Random isotopes in a harmonic zincblende lattice: the zero-point energy

Atoms of mass 1 (A) and 1/2 (B) on the infinite zincblende lattice (the diamond net, with A and B sites alternating) have one displacement x each. An A site (1/2 of all) has 4 neighbours, and a B site has 4 neighbours. A bond costs ½K(x_i − x_j)², with K = 1. Independently, with probability 3/4, each atom has its mass multiplied by 1/4.
Bound the quantum ground-state energy per atom, e, with ħ = 1.

Bounds and ranges, including those in percent, are rounded outwards (lower ends down, upper ends up). Gaps and other percentages come from the printed bounds.

Let ξ = 1 or 4 be the factor on an atom's inverse mass, so that ξ_k = ⟨ξᵏ⟩ = 13/4, 49/4, 193/4, 769/4, 3073/4. With D the force-constant matrix in mass-weighted coordinates, e = ½ tr √D per atom. This is 1.16235 to 1.16243 if every ξ = 1, and 2.32471 to 2.32485 if every ξ = 4. It is jointly concave in the ξ's and, as a trace norm, jointly convex in their square roots. By Jensen's inequality, the uniform crystal with ξ = 13/4 gives e ≤ 2.0956, and that with ξ = 49/16 = ⟨√ξ⟩² gives e ≥ 2.0341. The latter is also the energy of two pure domains, up to rounding.

At most μ₀ = 1 mode per atom can have ω > 0. The moments μ_k = tr Dᵏ per atom are sums over closed walks on the atoms. Staying has the weight 4/m on A and 4/m on B, and stepping along a bond −K/m. Using one atom j times brings a factor ξ_j:
μ₁ = 6ξ₁ = 39/2
μ₂ = 40ξ₂ + 8ξ₁² = 1149/2
μ₃ = 288ξ₃ + 144ξ₁ξ₂ = 19629
μ₄ = 2176ξ₄ + 1280ξ₁ξ₃ + 528ξ₂² + 96ξ₁²ξ₂ = 1421421/2
μ₅ = 16896ξ₅ + 11520ξ₁ξ₄ + 8160ξ₂ξ₃ + 1440ξ₁²ξ₃ + 1440ξ₁ξ₂² = 26437437

Now 2e sums ω over the modes, and μ_k sums ω²ᵏ. By Hölder's inequality, e ≤ ½√(μ₀μ₁) ≤ 2.2080 and e ≥ ½√(μ₁³/μ₂) ≥ 1.7962. Polynomials that are nonnegative for ω ≥ 0 and have no odd power beyond ω, summed over the modes, do better:
(ω − 3)²(ω − 6)²(ω² + 18ω + 99) = ω⁶ − 108ω⁴ + 6075ω² − 26244ω + 32076 ≥ 0, so 52488e ≤ 32076μ₀ + 6075μ₁ − 108μ₂ + μ₃, or e ≤ 2.0600.
ω(ω − 4)²(ω − 6)²(31ω³ + 620ω² + 4444ω + 12000) = 31ω⁸ − 3368ω⁶ + 137968ω⁴ − 3200256ω² + 6912000ω ≥ 0, so 13824000e ≥ 3200256μ₁ − 137968μ₂ + 3368μ₃ − 31μ₄, or e ≥ 1.9690.

Such polynomials with n double roots need the moments up to μ_2n, and the best roots are Gauss nodes. The moments are exact, from an expansion in the fluctuations of ξ with the listed number of terms.
n | μ_2n/μ_(2n−1) | terms | e ≥ | e ≤ | gap/upper bound | seconds from n − 1 to n
2 | 36.2 | 112 | 1.979 | 2.059 | 3.9% | 0.002
3 | 37.8 | 730 | 2.008 | 2.045 | 1.8% | 0.004
4 | 38.6 | 4366 | 2.0268 | 2.0397 | 0.63% | 0.01
5 | 39.2 | 25504 | 2.0314 | 2.0385 | 0.35% | 0.05
6 | 39.8 | 146724 | 2.0346 | 2.0380 | 0.17% | 0.4
7 | 40.4 | 833780 | 2.03560 | 2.03767 | 0.10% | 3
In all, 2.03560 ≤ e ≤ 2.03767.

The random mixture lies 0.06% to 0.18% above two pure domains, so zero-point motion strictly favours demixing. At other probabilities, with n = 6 or the domains for the lower bound:
probability | μ₁ | μ₂ | e ≥ | e ≤ | excess over domains
0.1 | 7.8 | 113.52 | 1.27858 (domains) | 1.28080 | at most 0.18%
0.25 | 10.5 | 214.5 | 1.4529 (domains) | 1.4570 | at most 0.28%
0.5 | 15 | 390 | 1.7439 | 1.7486 | 0.01% to 0.30%
0.9 | 22.2 | 689.52 | 2.20847 (domains) | 2.21051 | at most 0.093%